Raising a lower bound a few operators at a time: 7 electrons in 6 orbitals of CH₃S···CH₃···H with C1 3.01 Å from S and 1.17 Å from H10, with one electron removed

The reacting complex CH₃S···CH₃···H, with C1 3.01 Å from S and 1.17 Å from H10, in a straight line. Its heavy atoms lie in the xy plane. Bond lengths in Å: C1–H3 1.08. We keep 7 electrons in 6 localized ROHF/cc-pVDZ orbitals of the doublet, and freeze the other 28. Filled in the mean field: 1 = σ(C1–H3), 2 = σ(C1–H10), 3 = pz(S). Half filled: 4 = p(S). Empty: 5 = σ*(C1–H10), 6 = σ*(C1–H3).

Let a_p and b_p remove an up and a down electron from orbital p, and E_pq = a_p†a_q + b_p†b_q. Then H = Σ h_pq E_pq + ½ Σ (pq|rs) (E_pq E_rs − δ_qr E_ps) is defined by these rounded integrals, with h_pq = h_qp and (pq|rs) = (qp|rs) = (rs|pq). Any others are set to zero. That can drop small repulsion integrals. With that and the rounding, this H is only a model of the active space. Energies are in millihartree.
h11 = −2680, h22 = −2458, h33 = −1871, h44 = −1903, h55 = −1757, h66 = −1794, h12 = −126, h13 = −2, h14 = 19, h15 = −33, h16 = −147, h23 = 3, h24 = 1, h25 = −233, h26 = −57, h34 = −7, h35 = 2, h36 = 5, h45 = 5, h46 = 6, h56 = −12
(11|11) = 694, (11|22) = 400, (11|33) = 176, (11|44) = 192, (11|55) = 416, (11|66) = 632, (22|22) = 650, (22|33) = 139, (22|44) = 151, (22|55) = 604, (22|66) = 405, (33|33) = 469, (33|44) = 417, (33|55) = 146, (33|66) = 172, (44|44) = 468, (44|55) = 159, (44|66) = 185, (55|55) = 612, (55|66) = 423, (66|66) = 629
(12|12) = 17, (14|14) = 2, (15|15) = 21, (16|16) = 151, (24|24) = 4, (25|25) = 152, (26|26) = 17, (34|34) = 26, (45|45) = 3, (56|56) = 21
(11|12) = 19, (11|13) = −2, (11|14) = −23, (11|15) = 9, (11|16) = −5, (11|23) = −2, (11|24) = 8, (11|25) = 97, (11|26) = 25, (11|34) = 3, (11|36) = −4, (11|45) = −4, (11|46) = −2, (11|56) = 8, (22|12) = 24, (22|13) = −2, (22|14) = −10, (22|15) = 27, (22|16) = 84, (22|24) = 32, (22|25) = −7, (22|26) = 15, (22|36) = −3, (22|45) = −20, (22|46) = −2, (22|56) = 11, (33|12) = −6, (33|14) = 8, (33|15) = −8, (33|24) = −16, (33|25) = 19, (33|36) = 4, (33|45) = 18, (33|56) = −4, (44|12) = −7, (44|14) = 10, (44|15) = −9, (44|24) = −19, (44|25) = 22, (44|36) = 3, (44|45) = 20, (44|56) = −5, (55|12) = 17, (55|13) = −2, (55|14) = −11, (55|15) = 20, (55|16) = 96, (55|24) = 28, (55|26) = 10, (55|36) = −3, (55|45) = −18, (55|46) = −4, (55|56) = 4, (66|12) = 13, (66|14) = −20, (66|15) = 6, (66|16) = −9, (66|24) = 9, (66|25) = 103, (66|26) = 19, (66|34) = 3, (66|36) = −4, (66|45) = −4, (66|56) = 3
(12|15) = 17, (12|16) = 6, (12|24) = 2, (12|25) = 6, (12|26) = 15, (12|56) = 15, (14|25) = −3, (15|16) = 3, (15|24) = 2, (15|25) = −3, (15|26) = 14, (15|45) = −2, (15|56) = 18, (16|24) = 4, (16|25) = 41, (16|26) = −3, (16|34) = −2, (16|46) = −7, (16|56) = −4, (24|25) = −8, (24|45) = −2, (25|26) = 4, (25|45) = 11, (25|46) = −2, (25|56) = −3, (26|56) = 17, (34|35) = 2

Here we take one electron away, and keep the same orbitals and geometry.

E₀ is the lowest energy of this finite-basis H for 6 electrons with total spin 1. ⟨H⟩ is linear in the moments γ_pq = ⟨E_pq⟩ and Γ(pq|rs) = ⟨E_pq E_rs⟩ − δ_qr γ_ps, the spin-free one- and two-electron reduced density matrices (RDMs). As H is real, we can take the state to be real, with γ_pq = γ_qp and Γ(pq|rs) = Γ(rs|pq) = Γ(qp|sr). Minimizing ⟨H⟩ over all values of the moments that meet a chosen set of necessary conditions is a semidefinite program, and gives a lower bound (the variational 2-RDM method, or bootstrap).

Our operators are the excitations E_pq, the triplet excitations M_pq = √6 b_p†a_q, the singlet pairs S_pq = b_q a_p + b_p a_q, the triplet pairs T_pq = √6 a_q a_p, the hole pairs S† and T†, and c_p = √2 a_p and c†. The square roots only clear fractions. Averaging a state over all directions of its spin leaves γ and Γ unchanged, so we always do so, for trial states too. Then γ and Γ determine the averages of our operators' products. Normal ordering gives
⟨S_pq†S_rs⟩ = Γ(pr|qs) + Γ(ps|qr)
⟨T_pq†T_rs⟩ = Γ(pr|qs) − Γ(ps|qr)
For holes, add 2δ_pq w_rs + 2δ_rs w_pq − δ_ps w_rq − δ_rq w_ps to each Γ(pq|rs), where w = δ − γ.

The N-representability conditions that we impose are:
- Sum rules, two for the number of electrons and one for the total spin: Σ γ_pp = 6, Σ_r Γ(pq|rr) = 5γ_pq and Σ Γ(pq|qp) = −10.
- Box bounds: 0 ≤ γ_pp ≤ 2, 0 ≤ Γ(pp|qq) ≤ 4, and any other γ is within ±1 and Γ within ±2.
- ⟨A†A⟩ ≥ 0 for each single operator A above.
- The square O†O has ⟨O†O⟩ ≥ 0 for every real combination O of the operators in a chosen basis, so that their moment matrix ⟨A†B⟩ is positive semidefinite. It has a block for each type of operator, and the constant 1 counts as type E. Complete blocks give the P (S, T), Q (S†, T†) and G (E, M) conditions.

This H is small enough to diagonalize, so we do that first. To make a trial state, we take the main kets of the exact lowest state, and optimize and round their amplitudes. This trial state, which we don't normalize, gives an upper bound. In its kets, pq creates the singlet pair a_p†b_q† + a_q†b_p†, pp creates a_p†b_p†, and a lone p creates a_p†.
ψ = 200|11 22 3 4⟩ − 20|11 55 3 4⟩ − 17|22 66 3 4⟩ − 13|11 44 2 3⟩ + 8|22 44 1 3⟩ + 5|11 25 3 4⟩ − 5|22 33 1 4⟩ + 4|11 22 3 5⟩ + 3|12 56 3 4⟩ − 2|11 44 3 5⟩ − 2|11 55 2 3⟩ − 2|11 66 3 4⟩ − 2|15 22 3 4⟩ − 2|16 25 3 4⟩ − 2|22 55 3 4⟩ + 2|55 66 3 4⟩ − |12 55 3 4⟩ − |12 66 3 4⟩ − |16 44 2 3⟩
Its energy is U ≈ −9473.753, and its correlation energy, counted from its first ket, is 35. The orbitals hold 1.98, 1.97, 1.00, 1.01, 0.02 and 0.02 electrons. By the gap we mean U minus the lower bound, and by a gain or loss a rise or fall of the lower bound. We also solve with complete blocks beforehand, and use that bound and E₀ to judge our progress and decide when to stop.

We start with these operators in the basis:
Complete blocks: E, M, S, T
The bound is then −9491.32.

At each step we look for single operators or small groups that would rule out the current minimizer, and shortlist them, mainly by cheap estimates that use ψ. We try each candidate by solving again, and keep the one that raises the bound most per operator. Those that we show or work through are picked afterwards: the winner, and a sample that favours large gains and violations. Choices are made before rounding, and ties or very near ties are broken arbitrarily. Gains, losses and computed bounds follow from the rounded gaps, so a very small gain or loss shows as zero. Moments, matrix entries, weights and other diagnostics are each rounded from unrounded values, so they can disagree in the last digits, or show as zero when small. Numbers are computed in floating point unless they are called proved. Proved bounds are rounded outwards, and the windows between them come from the printed numbers, as do percentages. By the minimizer we mean the optimal moments, taken near their analytic centre if they aren't unique.

The dual solution is a certificate: it writes ⟨H⟩ as the bound plus nonnegative terms, such as weighted squares. A term's slack is its value in ψ, so the slacks add up to the gap and show where the bound, or ψ, falls short. In a tight certificate, an operator's square can therefore have a large weight only if the operator nearly annihilates ψ. A certificate's split into squares isn't unique, so squares that we quote in different places can come from different splits.

Step 1. The gap is 17.57. We try 14 candidates, and show 9.
Slack in each block or other part of the certificate, leaving out any that rounds to zero: single operators 3.9, E 8.8, M 2.3, S 2.0, T 0.6.
Terms with most slack, taking at most one from each block: the square of E11 + E66 + 0.95 E22 − 3.74 + … with weight 265 has 5.9; the square of S22† with weight 63 has 2.5.
(a) The minimizer has Γ(22|22) = 1.756 (1.97 in ψ), γ22 = 1.878, γ55 = 0.04, Γ(25|25) = −0.24 and Γ(55|55) = 0.03. For O = S22† + 0.1 S55†,
⟨O†O⟩ = [4 − 4γ22 + 2Γ(22|22)] + 0.01[4 − 4γ55 + 2Γ(55|55)] + 0.4Γ(25|25) = 0.000 + 0.039 − 0.096 = −0.057, against 0.0010 in ψ.
Adding S22† and S55† gains 4.02.
(b) The minimizer has Γ(24|24) = −0.19 (0.00 in ψ; coefficient 4 in ⟨H⟩, counting every term with this moment), γ44 = 1.09 (1.01 in ψ) and Γ(44|44) = 0.19. For O = S22† + S44†,
⟨O†O⟩ = [4 − 4γ22 + 2Γ(22|22)] + [4 − 4γ44 + 2Γ(44|44)] + 4Γ(24|24) = 0.00 + 0.02 − 0.76 = −0.74, against 0.040 in ψ.
Adding S22† and S44† gains 0.87.
(c) The minimizer has γ33 = 1.05, Γ(23|23) = 0.00, Γ(33|33) = 0.11 and Γ(34|34) = −0.12. For O = S44† + 0.9 S22† + 0.5 S33†,
⟨O†O⟩ = [4 − 4γ44 + 2Γ(44|44)] + 0.81[4 − 4γ22 + 2Γ(22|22)] + 0.25[4 − 4γ33 + 2Γ(33|33)] + 3.6Γ(24|24) + 2Γ(34|34) + 1.8Γ(23|23) = 0.02 + 0.00 + 0.01 − 0.68 − 0.24 + 0.00 = −0.89, against 0.033 in ψ.
Adding S22†, S33† and S44† gains 3.57.
Gains from other candidates: S11† and S22† → 1.74; S11†, S22† and S44† → 2.82; S11† and S44† → 0.29; S11† and S66† → 2.21; S12† and S22† → 1.52; S24† and S44† → 0.44.
We keep S22† and S55†. To see why S22† and S55† go together, note that S22†|11 55 3 4⟩ = S55†|11 22 3 4⟩. These kets have amplitudes −20 and 200 in ψ, so they cancel in S22† + 0.1 S55†. Its square averages to 0.0010 in ψ, against 0.040 for S22† alone. The new certificate has S55† in the square of S22† + 0.11 S55†, with weight 89, and its cross terms with S55† supply 38 of the coefficient 152 of Γ(25|25) in ⟨H⟩.

Step 2. The gap is 13.55. We try 24 candidates, and show 5.
(a) The minimizer has Γ(11|11) = 1.819 (1.98 in ψ), Γ(22|22) = 1.83 (1.97 in ψ), Γ(12|12) = −0.038 (0.00 in ψ; coefficient 17 in ⟨H⟩), γ11 = 1.909 and γ22 = 1.903. For O = S11† + 0.7 S22†,
⟨O†O⟩ = [4 − 4γ11 + 2Γ(11|11)] + 0.49[4 − 4γ22 + 2Γ(22|22)] + 2.8Γ(12|12) = 0.002 + 0.024 − 0.106 = −0.080, against 0.059 in ψ.
Adding S11† gains 1.55.
(b) The minimizer has Γ(22|22) = 1.83 (1.97 in ψ) and Γ(22|24) = −0.15 (−0.06 in ψ; coefficient 64 in ⟨H⟩). For A = S22†, B = S24† and C = S55†,
⟨A†A⟩ = 4 − 4γ22 + 2Γ(22|22) = 0.045
⟨A†B⟩ = −2γ24 + 2Γ(22|24) = −0.070, ⟨B†B⟩ = 2 − γ22 − γ44 + Γ(22|44) + Γ(24|42) = 0.07
⟨A†C⟩ = 2Γ(25|25) = −0.42, ⟨B†C⟩ = 2Γ(25|45) = 0.01, ⟨C†C⟩ = 4 − 4γ55 + 2Γ(55|55) = 3.93
So O = A + 0.6B + 0.1C has ⟨O†O⟩ = −0.057, against 0.0062 in ψ.
Adding S24† gains 0.66.
Gains from other candidates: S12† → 0.64; S34† → 0.00; S44† → 0.88.
We keep S11†, which puts a singlet pair into σ(C1–H3). Since S11† puts an electron into the nearly full σ(C1–H3), it nearly annihilates ψ, and its square averages to only 0.029 there. The new certificate has S11† in the square of S11† + 0.35 S22† + 0.04 S55†, with weight 41, and its cross terms with S11† supply 7.5 of the coefficient 21 of Γ(15|15) in ⟨H⟩.

In tables, O combines the new operators, and perhaps some already in the basis, so that its square has a negative average at the minimizer.

Step 3. The gap is 12.00. We try 23 candidates, and show 9.
Slack by part: single operators 0.2, E 7.0, M 1.7, S 1.1, S† 1.4, T 0.6.
Terms with most slack: the square of E66 + 0.96 E11 + 0.9 E55 − 3.52 + … with weight 270 has 4.2; the square of S11† + 0.57 S22† + 0.07 S55† with weight 40 has 1.3.
The minimizer has Γ(22|22) = 1.84 (1.97 in ψ). For A = S22†, B = S14† and C = S55†,
⟨A†A⟩ = 4 − 4γ22 + 2Γ(22|22) = 0.045
⟨A†B⟩ = 2Γ(12|42) = 0.049, ⟨B†B⟩ = 2 − γ11 − γ44 + Γ(11|44) + Γ(14|41) = 0.04
⟨A†C⟩ = 2Γ(25|25) = −0.42, ⟨B†C⟩ = 2Γ(15|45) = −0.01, ⟨C†C⟩ = 4 − 4γ55 + 2Γ(55|55) = 3.93
So O = A − 0.6B + 0.1C has ⟨O†O⟩ = −0.043, against 0.0040 in ψ.
Adding S14† gains 0.49.
Other candidates:
add | O | ⟨O†O⟩ | in ψ | gain
S12† | S11† − S12† | −0.080 | 0.036 | 1.64
S15† | S11† − 0.2 S15† | −0.0026 | 0.030 | 0.12
S23† | S11† + 0.6 S23† | −0.016 | 0.033 | 0.03
S24† | S11† + 0.6 S24† | −0.051 | 0.033 | 1.34
S34† | S11† + S34† | −0.14 | 0.029 | 0.05
S44† | S44† + 0.9 S22† | −0.56 | 0.033 | 1.16
S66† | S11† + 0.1 S66† | −0.041 | 0.0016 | 2.31
T12†, T24† | T12† − 0.6 T24† | −0.014 | 0.014 | 0.04
We keep S66†, which puts a singlet pair into σ*(C1–H3). Note that S11†|22 66 3 4⟩ = S66†|11 22 3 4⟩. These kets have amplitudes −17 and 200 in ψ, so they cancel in S11† + 0.085 S66†. Its square averages to 0.00064 in ψ, against 0.029 for S11† alone. The new certificate has S66† in the square of S11† + 0.36 S22† + 0.1 S66† + 0.05 S55†, with weight 60, and its cross terms with S66† supply 24 of the coefficient 151 of Γ(16|16) in ⟨H⟩.

Step 4. The gap is 9.69. We try 22 candidates, and show 9.
The minimizer has Γ(24|24) = −0.17 (0.00 in ψ; coefficient 4 in ⟨H⟩), γ44 = 1.07 (1.01 in ψ), Γ(22|22) = 1.84 (1.97 in ψ), γ22 = 1.91 and Γ(44|44) = 0.14. For O = S44† + 0.9 S22†,
⟨O†O⟩ = [4 − 4γ44 + 2Γ(44|44)] + 0.81[4 − 4γ22 + 2Γ(22|22)] + 3.6Γ(24|24) = 0.00 + 0.03 − 0.61 = −0.58, against 0.033 in ψ.
Adding S44† gains 1.21.
Other candidates:
add | O | ⟨O†O⟩ | in ψ | gain
S12† | S11† − S12† + 0.1 S66† | −0.039 | 0.0050 | 1.22
S13† | S13† − 0.9 S11† − 0.1 S66† | −0.012 | 0.012 | 0.01
S14† | S22† − 0.7 S14† + 0.1 S55† | −0.054 | 0.0050 | 0.66
S23† | S11† + 0.6 S23† + 0.1 S66† | −0.011 | 0.0058 | 0.02
S24† | S22† + 0.6 S24† + 0.1 S55† | −0.056 | 0.0062 | 1.34
S25† | S11† + 0.3 S25† + 0.1 S66† | −0.0079 | 0.0030 | 0.39
S34† | S34† + 0.7 S11† | −0.068 | 0.015 | 0.05
T12†, T14†, T25† | T12† − 0.3 T14† − 0.1 T25† | −0.0073 | 0.0036 | 0.07
We keep S24†, which puts a singlet pair into σ(C1–H10) and p(S). Since S24† puts an electron into the nearly full σ(C1–H10), it nearly annihilates ψ, and its square averages to only 0.012 there. The new certificate has S24† in the square of S22† + 0.58 S11† + 0.16 S24† + 0.11 S55† + …, with weight 70, and its cross terms with S24† supply 44 of the coefficient 64 of Γ(22|24) in ⟨H⟩.

Step 5. The gap is 8.35. We try 21 candidates, and show 9.
Terms with most slack: the square of E66 + 0.96 E11 + 0.9 E55 − 3.51 + … with weight 266 has 2.4; the square of M22 + 0.93 M12 + 0.9 M11 + 0.71 M21 + … with weight 4.5 has 0.9.
The minimizer has Γ(24|24) = −0.14 (0.00 in ψ; coefficient 4 in ⟨H⟩), γ44 = 1.06 (1.01 in ψ), Γ(22|22) = 1.85 (1.97 in ψ), γ22 = 1.91 and Γ(44|44) = 0.13. For O = S44† + 0.9 S22†,
⟨O†O⟩ = [4 − 4γ44 + 2Γ(44|44)] + 0.81[4 − 4γ22 + 2Γ(22|22)] + 3.6Γ(24|24) = 0.02 + 0.05 − 0.50 = −0.43, against 0.033 in ψ.
Adding S44† gains 1.23.
Other candidates:
add | O | ⟨O†O⟩ | in ψ | gain
S12† | S11† − S12† + 0.1 S66† | −0.038 | 0.0050 | 1.35
S23† | S11† + S23† + 0.1 S66† | −0.029 | 0.013 | 0.02
S25† | S11† − 0.4 S22† + 0.4 S25† + 0.1 S66† | −0.012 | 0.0041 | 0.54
S33† | S22† − S33† + 0.1 S55† | −0.029 | 0.0010 | 0.00
S34† | S34† + 0.8 S11† | −0.12 | 0.019 | 0.05
S45† | S22† − 0.2 S11† + 0.1 S55† − 0.06 S45† | −0.0032 | 0.0021 | 0.16
T12†, T13†, T25† | T12† − 0.1 T13† − 0.1 T25† | −0.0033 | 0.0017 | 0.04
T12†, T25†, T34† | T12† − 0.1 T25† − 0.04 T34† | −0.0044 | 0.0046 | 0.05
We keep S12†, which puts a singlet pair into σ(C1–H3) and σ(C1–H10).

Step 6. The gap is 7.00. We try 20 candidates, and show 4.
Slack by part: single operators 0.1, E 3.5, M 1.4, S 1.0, S† 0.2, T 0.8.
(a) The minimizer has Γ(24|24) = −0.13 (0.00 in ψ; coefficient 4 in ⟨H⟩), γ44 = 1.05 (1.01 in ψ), γ22 = 1.93, Γ(22|22) = 1.88 and Γ(44|44) = 0.10. For O = S44† + 0.9 S22†,
⟨O†O⟩ = [4 − 4γ44 + 2Γ(44|44)] + 0.81[4 − 4γ22 + 2Γ(22|22)] + 3.6Γ(24|24) = 0.00 + 0.03 − 0.47 = −0.44, against 0.033 in ψ.
Adding S44† gains 1.44.
(b) The minimizer has Γ(13|14) = −0.046 (0.00 in ψ; coefficient 0 in ⟨H⟩), Γ(11|11) = 1.919 (1.98 in ψ), γ11 = 1.950, γ33 = 1.02, Γ(33|44) = 1.05 and Γ(34|43) = −0.98. For O = S34† + 0.8 S11†,
⟨O†O⟩ = [2 − γ33 − γ44 + Γ(33|44) + Γ(34|43)] + 0.64[4 − 4γ11 + 2Γ(11|11)] + 3.2Γ(13|14) = 0.000 + 0.024 − 0.147 = −0.123, against 0.019 in ψ.
Adding S34† gains 0.11.
(c) The minimizer has Γ(11|11) = 1.92 (1.98 in ψ). For A = S11†, B = S25†, C = S22† and D = S66†,
⟨A†A⟩ = 4 − 4γ11 + 2Γ(11|11) = 0.0391
⟨A†B⟩ = 2Γ(12|15) = −0.0187, ⟨B†B⟩ = 2 − γ22 − γ55 + Γ(22|55) + Γ(25|52) = 0.046
⟨A†C⟩ = 2Γ(12|12) = 0.015, ⟨B†C⟩ = −2γ25 + 2Γ(22|25) = 0.024, ⟨C†C⟩ = 4 − 4γ22 + 2Γ(22|22) = 0.048
⟨A†D⟩ = 2Γ(16|16) = −0.371, ⟨B†D⟩ = 2Γ(26|56) = 0.000, ⟨C†D⟩ = 2Γ(26|26) = −0.06, ⟨D†D⟩ = 4 − 4γ66 + 2Γ(66|66) = 3.95
So O = A + 0.5B − 0.4C + 0.1D has ⟨O†O⟩ = −0.012, against 0.0042 in ψ.
Adding S25† gains 0.46.
Gains from other candidates: S33† → 0.01.
We keep S44†, which puts a singlet pair into p(S).

Step 7. The gap is 5.56. We try 19 candidates, and show 8.
Terms with most slack: the square of E66 + 0.96 E11 + 0.9 E55 − 3.57 + … with weight 283 has 1.1; the square of T25 − 0.97 T16 − 0.12 T15 + 0.09 T26 + … with weight 88 has 0.7.
(a) The minimizer has Γ(11|22) = 3.78 (3.91 in ψ) and Γ(12|21) = −1.88 (−1.95 in ψ; coefficient 17 in ⟨H⟩). For A = T12† and B = T34†,
⟨A†A⟩ = 6 − 3γ11 − 3γ22 + Γ(11|22) − Γ(12|21) = 0
⟨A†B⟩ = Γ(13|24) − Γ(14|23) = 0.083, ⟨B†B⟩ = 6 − 3γ33 − 3γ44 + Γ(33|44) − Γ(34|43) = 1.83
So O = A − 0.04B has ⟨O†O⟩ = −0.0037, against 0.0044 in ψ.
Adding T12† and T34† gains 0.03.
(b) The minimizer has Γ(34|34) = −0.044 (0.00 in ψ; coefficient 26 in ⟨H⟩), γ44 = 1.039 (1.005 in ψ), γ33 = 1.024 (1.001 in ψ), Γ(33|33) = 0.05 and Γ(44|44) = 0.08. For O = S33† + S44†,
⟨O†O⟩ = [4 − 4γ33 + 2Γ(33|33)] + [4 − 4γ44 + 2Γ(44|44)] + 4Γ(34|34) = 0.004 + 0.004 − 0.176 = −0.168, against 0.002 in ψ.
Adding S33† gains 0.86.
Gains from other candidates: S15† → 0.10; S16† → 0.10; S34† → 0.25; S45† → 0.15; T12†, T25† and T34† → 0.06; T12†, T34† and T45† → 0.05.
We keep S33†, which puts a singlet pair into pz(S). The new certificate has S33† in the square of S33† + 0.22 S44† + …, with weight 28, and its cross terms with S33† supply 25 of the coefficient 26 of Γ(34|34) in ⟨H⟩.

Step 8. The gap is 4.70. We try 18 candidates, and show 6.
The off-diagonal moments that lower the minimizer's energy most, relative to ψ, are γ12 = 0.021 (0.005 in ψ; coefficient −252 in ⟨H⟩), Γ(16|16) = −0.183 (−0.167 in ψ; coefficient 151 in ⟨H⟩), Γ(25|25) = −0.210 (−0.196 in ψ; coefficient 152 in ⟨H⟩) and Γ(22|24) = −0.096 (−0.064 in ψ; coefficient 64 in ⟨H⟩).
add | O | ⟨O†O⟩ | in ψ | gain
S13† | S11† − 0.9 S44† − 0.7 S13† + 0.1 S66† | −0.013 | 0.0078 | 0.04
S14† | S11† − 0.7 S14† + 0.1 S66† | −0.015 | 0.0067 | 0.18
S23† | S23† + 0.9 S11† + 0.1 S66† | −0.031 | 0.014 | 0.05
S25† | S11† + 0.5 S25† − 0.3 S22† + 0.1 S66† | −0.0085 | 0.0031 | 0.25
S34† | S34† + 0.9 S11† | −0.24 | 0.024 | 0.27
T12†, T25†, T34† | T12† − 0.1 T25† − 0.04 T34† | −0.0052 | 0.0046 | 0.04
We keep S34†, which puts a singlet pair into pz(S) and p(S).

With 9 operators added, the bound is −9478.18 and the gap is 4.43. We stop here, because little is left to gain in this way.

Gains from completing one block: S† → 0.60; T† → 0.05.
Completing every block, which gives all of P, Q and G, would leave a gap of 3.77. Adding the T1 and T2 conditions as well, ⟨O†O + OO†⟩ ≥ 0 for every cubic O, would leave 0.642.

The sum-of-squares certificate for the conditions that we chose, rounded to rational numbers and verified in exact arithmetic, proves E₀ ≥ −9478.19. These are some of its main squares:
weight | operator | slack
393 | E16 + 0.2 E55 + 0.17 E22 − 0.36 + … | 0.26
295 | E66 + 0.97 E11 + 0.82 E55 − 3.48 + … | 0.71
250 | E25 − 0.31 E22 − 0.26 E55 + 0.57 + … | 0.32
73 | S22† − 0.2 S12† + 0.14 S11† + 0.12 S24† + … | 0.10
68 | M16 + 0.25 M26 + 0.22 M15 + 0.22 M25 + … | 0.22
60 | S55 − 0.29 S56 + 0.27 S66 + 0.17 S16 + … | 0.07
The sum E22 + E55 counts the electrons in σ(C1–H10) and σ*(C1–H10) together, and that number fluctuates much less than its parts: its variance is 0.0058 in ψ, against 0.043 for E55 alone.

With the trial state, we have proved −9478.19 ≤ E₀ ≤ −9473.75, a window of 4.44, or 13% of ψ's correlation energy. Our earlier diagonalization gave E₀ ≈ −9474.30, so the lower bound is off by 3.89 and the upper by 0.55.